Temple's inequality by Wick ordering in three dimensions

(a) A particle in three dimensions has H = −∇² + V with V = x⁴/2 − x²y²/4 + x²z²/4 + 2y⁴ + y² + z² (ħ²/2m = 1). E₀ is its lowest energy. Enclose E₀ from the mean and variance of H in a Gaussian.
(b) As in (a), with V = x⁴/2 − x²y²/4 + x²z²/4 + 2y⁴ + 4x² + y² + z².

Bounds are rounded outwards (lower ones down, upper ones up), and energy variances are rounded up. Gaps and percentages come from the rounded numbers as printed.

(a) The ground state is unchanged by every reversal of coordinates that keeps V; let E₁ be the next such level. With V₀ = x² + y² + z²,
  V − V₀ = (1/2)(x² − y²/4 − 1)² + (63/32)(y² − 4/63)² + x²z²/4 − 32/63
V₀'s first such excited state is the one that grows as x² times its Gaussian, at 1 + 1 + 1 + 2 + 2 = 7, so E₁ ≥ 7 − 32/63 > 32/5 = ρ. If E₁ ≥ ρ, then (H − E₀)(H − ρ) ≥ 0, so a state of mean energy η < ρ and variance σ² gives Temple's bounds η − σ²/(ρ − η) ≤ E₀ ≤ η.

If a Gaussian φ² gives x the variance α, the Wick powers :x²: = x² − α, :x³: = x³ − 3αx and :x⁴: = x⁴ − 6αx² + 3α² are orthogonal, with ⟨(:xⁿ:)²⟩ = n!αⁿ. Mixed powers are their products. In them, the constant term of Hφ/φ is η and the rest gives σ².

Take φ = e^(−x²/2 − y² − z²/2), with variances (1/2, 1/4, 1/2). Then
  Hφ/φ = x⁴/2 − x²y²/4 + x²z²/4 + 2y⁴ − x² − 3y² + 4
    = (1/2):x⁴: − (1/4):x²y²: + (1/4):x²z²: + 2:y⁴: + (9/16):x²: − (1/8):y²: + (1/8):z²: + 113/32
  σ² = (1/2)²(3/2) + (1/4)²(1/16) + (1/4)²(1/4) + 2²(3/32) + (9/16)²(1/2) + (1/8)²(1/8) + (1/8)²(1/2) ≤ 0.938
with 40% of that from :x⁴:. So η = 113/32 and E₀ ≥ 113/32 − 0.938/(32/5 − 113/32) > 3.204.

Take φ = e^(−2x²/3 − y² − z²/2), with variances (3/8, 1/4, 1/2). Then
  Hφ/φ = x⁴/2 − x²y²/4 + x²z²/4 + 2y⁴ − 16x²/9 − 3y² + 13/3
    = (1/2):x⁴: − (1/4):x²y²: + (1/4):x²z²: + 2:y⁴: − (85/144):x²: − (3/32):y²: + (3/32):z²: + 677/192
  σ² = (1/2)²(243/512) + (1/4)²(9/256) + (1/4)²(9/64) + 2²(3/32) + (85/144)²(9/32) + (3/32)²(1/8) + (3/32)²(1/2) ≤ 0.609
with 62% of that from :y⁴:. So η = 677/192 and E₀ ≥ 677/192 − 0.609/(32/5 − 677/192) > 3.314.

So 3.314 ≤ E₀ ≤ 3.527, a gap of 6.1% of the zero-point energy. Numerically (uncertified) E₀ ≈ 3.4738. On the same scale the lower bounds 3.204 and 3.314 miss it by 7.8% and 4.6%, and the upper bounds 3.532 and 3.527 by 1.7% and 1.5%.

(b) With V₀ = 4x² + y² + z²,
  V − V₀ = (1/2)(x² − y²/4)² + 63y⁴/32 + x²z²/4
V₀'s first such excited state is the one that grows as y² times its Gaussian, at 2 + 1 + 1 + 2 + 2 = 8, so E₁ ≥ 8 = ρ.

Take φ = e^(−x² − y² − z²/2), with variances (1/4, 1/4, 1/2). Then
  Hφ/φ = x⁴/2 − x²y²/4 + x²z²/4 + 2y⁴ − 3y² + 5
    = (1/2):x⁴: − (1/4):x²y²: + (1/4):x²z²: + 2:y⁴: + (13/16):x²: − (1/16):y²: + (1/16):z²: + 303/64
  σ² = (1/2)²(3/32) + (1/4)²(1/64) + (1/4)²(1/16) + 2²(3/32) + (13/16)²(1/8) + (1/16)²(1/8) + (1/16)²(1/2) ≤ 0.489
with 77% of that from :y⁴:. So η = 303/64 and E₀ ≥ 303/64 − 0.489/(8 − 303/64) > 4.584.

So 4.584 ≤ E₀ ≤ 4.735, a gap of 3.2% of the zero-point energy. Numerically (uncertified) E₀ ≈ 4.7062. On the same scale the lower bound misses it by 2.6%, and the upper by 0.61%.